Bose–Hubbard model on the kagome lattice at fixed chemical potential: moment bootstrap

Each site of the infinite kagome lattice (corner-sharing triangles) holds any number of bosons, n = b†b. A site has 4 neighbours.
H = −Σ_⟨ij⟩ (b_i†b_j + h.c.) + 10 Σ n_i(n_i − 1) − 4 Σ n_i.
Bound e, the lowest energy per site over all particle numbers.

Bounds and proved ranges are rounded outwards (lower ends down, upper ends up). Gaps come from the rounded bounds.

For a first lower bound, dropping (b_i − b_j)†(b_i − b_j) ≥ 0 from every bond leaves 10n(n − 1) − 8n on each site. For n = 0, 1, 2, … this convex function starts 0, −8, 4, 36, so e ≥ −8.

Trial states give the upper bounds −4.241 from a mean-field product with ⟨n⟩ = 0.89 and |⟨b⟩| = 0.56; −4.347 from a product of clusters of 3 sites. A pair gas starts from n = 1 everywhere, with energy −4. Exciting a bond to the normalized first-order correction to its two sites costs Δ = 20, with matrix element τ = 2. Let ψ be the square root of a distribution that excites disjoint bonds with weight y² each, y = 0.094. As ψ ≥ 0 and no off-diagonal element of H is positive, other hops can be dropped, and a bond that is excited with probability w adds at most w(Δ − 2τ/y). The monomer–dimer recursion gives w ≥ 0.008325. With 2 bonds per site that adds at most −0.375, so e ≤ −4.375.

The bootstrap works with the moments of a large periodic lattice's ground state, which stays a ground state when averaged over the space group, complex conjugation and the global phase. Let 1 be a neighbour of site 0, and average over the choices. Then
e = −4⟨n⟩ + 10⟨b†²b²⟩ − 4⟨b₀†b₁⟩.
Minimizing this under constraints that the ground state obeys gives a lower bound. For any operators O, the matrix ⟨O†O′⟩ is positive (positivity), and ⟨[H, O]⟩ = 0 (stationarity). As no O can lower the energy, the matrix G(O, O′) = ½⟨O†[H, O′] + O′†[H, O]⟩ is positive too (stability). For example,
G(b, b) = 4⟨n⟩ − 20⟨b†²b²⟩ + 4⟨b₀†b₁⟩
G(b†, b†) = −4 + 36⟨n⟩ + 20⟨b†²b²⟩ − 4⟨b₀†b₁⟩
G(n, n) = 4⟨b₀†b₁⟩
G(b², b²) = −12⟨b†²b²⟩ − 40⟨b†³b³⟩ + 8⟨b₀†²b₀b₁⟩
G(b†b², b†b²) = −16⟨b†²b²⟩ − 56⟨b†³b³⟩ − 20⟨b†⁴b⁴⟩ + 8⟨b₀†²b₀b₁⟩ + 4⟨b₀†³b₀²b₁⟩
G(b†², b†²) = 24 + 288⟨n⟩ + 252⟨b†²b²⟩ + 40⟨b†³b³⟩ − 16⟨b₀†b₁⟩ − 8⟨b₀†²b₀b₁⟩
G(b, b†b²) = −16⟨b†²b²⟩ − 20⟨b†³b³⟩ + 4⟨b₀†²b₀b₁⟩

The first rung is positivity for the operators 1, b₀², b₀³, and b, b† and n on site 0 and its 4 neighbours. Later rungs add stationarity and stability, which grow with the moments in use, and these groups of operators with their adjoints (not counting any that the first rung has):
hops (8 operators): b_i†b_j, n_j on bonds at site 0
far (44 operators): b within three steps
two-step (28 operators): b_i†b_k for two-step paths that contain site 0, other than the hops
cubics (42 operators): b_i, n_i b_i, n_i b_j, b_i†b_j² on the hops' bonds
pairs (17 operators): b_i², b_i b_j there
quartics (25 operators): b_i†²b_i², b_i†²b_i b_j, n_i n_j there
integers: ⟨O†(n₀ − m)(n₀ − m − 1)O′⟩ is positive, for m = 0…3 and O of degree 2 or less
Each dual certificate is checked in interval arithmetic. Its residual is controlled by a priori bounds ⟨b†ᵏbᵏ⟩ ≤ 1.4, 0.57, 0.21, 0.11, … for k = 1, 2, …, which follow from G(bᵏ, bᵏ) ≥ 0.

Each row keeps the earlier constraints. Where there was a choice, the first column shows the gap that each candidate would leave, and the best was taken. Gaps to −4.375 are relative to the size of the best trial state's retained hopping energy, which is 0.709.
gap if added | added | moments | largest matrix | e ≥ | gap | seconds (other candidates excluded)
– | first rung | 9 | 6 | −8.001 | 511% | 0.03
– | stationarity and stability | 15 | 6 | −8.001 | 511% | 0.03
hops 146%, far 511%, two-step 228%, cubics 72%, pairs 511%, quartics 508%, integers 510%* | cubics | 66 | 26 | −4.889 | 72% | 0.06
hops 69%, far 58%, two-step 69%, pairs 66%, quartics 70%, integers 58% | integers | 105 | 26 | −4.786 | 58% | 0.1
hops 57%, far 40%, two-step 55%, pairs 58%, quartics 57% | far | 222 | 48 | −4.662 | 40% | 0.5
hops 40%, two-step 40%, pairs 39%, quartics 39% | pairs | 248 | 48 | −4.653 | 39% | 1
hops 39%, two-step 39%, quartics 38% | quartics | 279 | 48 | −4.645 | 38% | 0.6
hops 37%, two-step 37% | hops | 773 | 48 | −4.634 | 37% | 3
– | two-step | 861 | 67 | −4.616 | 34% | 5
The last rung has 104 stationarity equations. Its gap is 80% without stability, 41% without cubics, 39% without far, 39%* without quartics, 37% without hops, 37% without two-step, 35% without integers, 35% without stationarity and still 34% without pairs. An asterisk means that the solver stalled short of the optimum, and the entry is the best that was certified with those constraints or some of them.

Some optimal moments of the first and last rungs follow. They are uncertified, and quantities at an optimum use their unrounded values. Extremizing a moment on the last rung, with the energy held below the best trial state's, proves a range for it. A dash marks a first-rung moment that isn't in e, or a range that wasn't calculated.
moment | first rung | last rung | proved range
⟨n⟩ | 1.00 | 0.93 | 0.80 to 1.01
⟨b†²b²⟩ | 0.000 | 0.067 | 0.032 to 0.089
⟨b₀†b₁⟩ | 1.00 | 0.39 | 0.18 to 0.45
⟨n₀n₁⟩ | – | 0.835 | –
⟨b†³b³⟩ | – | 0.002 | –
At the last optimum, G(b, b†b²)² ≤ G(b, b) G(b†b², b†b²) reads 0.421² ≤ 3.95 × 0.231. The bounds leave open whether the density is exactly 1. Maximizing e under the same constraints, with no trial state, gives e ≤ −4.082. In all, −4.616 ≤ e ≤ −4.375. Fitted to the last rung's moments, the operator A ≈ b₀ + 5.9n₀b₀ − 0.67 Σ_j b_j + 0.073n₀ Σ_j b_j − 0.46 Σ_j n_j b_j has ⟨A†A⟩ = 0.010 before rounding, against 0.93 for its first term alone, so its square is a nearly tight constraint.

With stationarity, stability, cubics, integers and far added, at other chemical potentials:
coefficient of Σ n | e ≥ | trial state's e | ⟨n⟩
1 | −0.94 | −0.75 | 0.34 to 0.66
−9 | −9.66 | −9.37 | 0.95 to 1.11
−14 | −15.39 | −14.63 | 1.01 to 1.44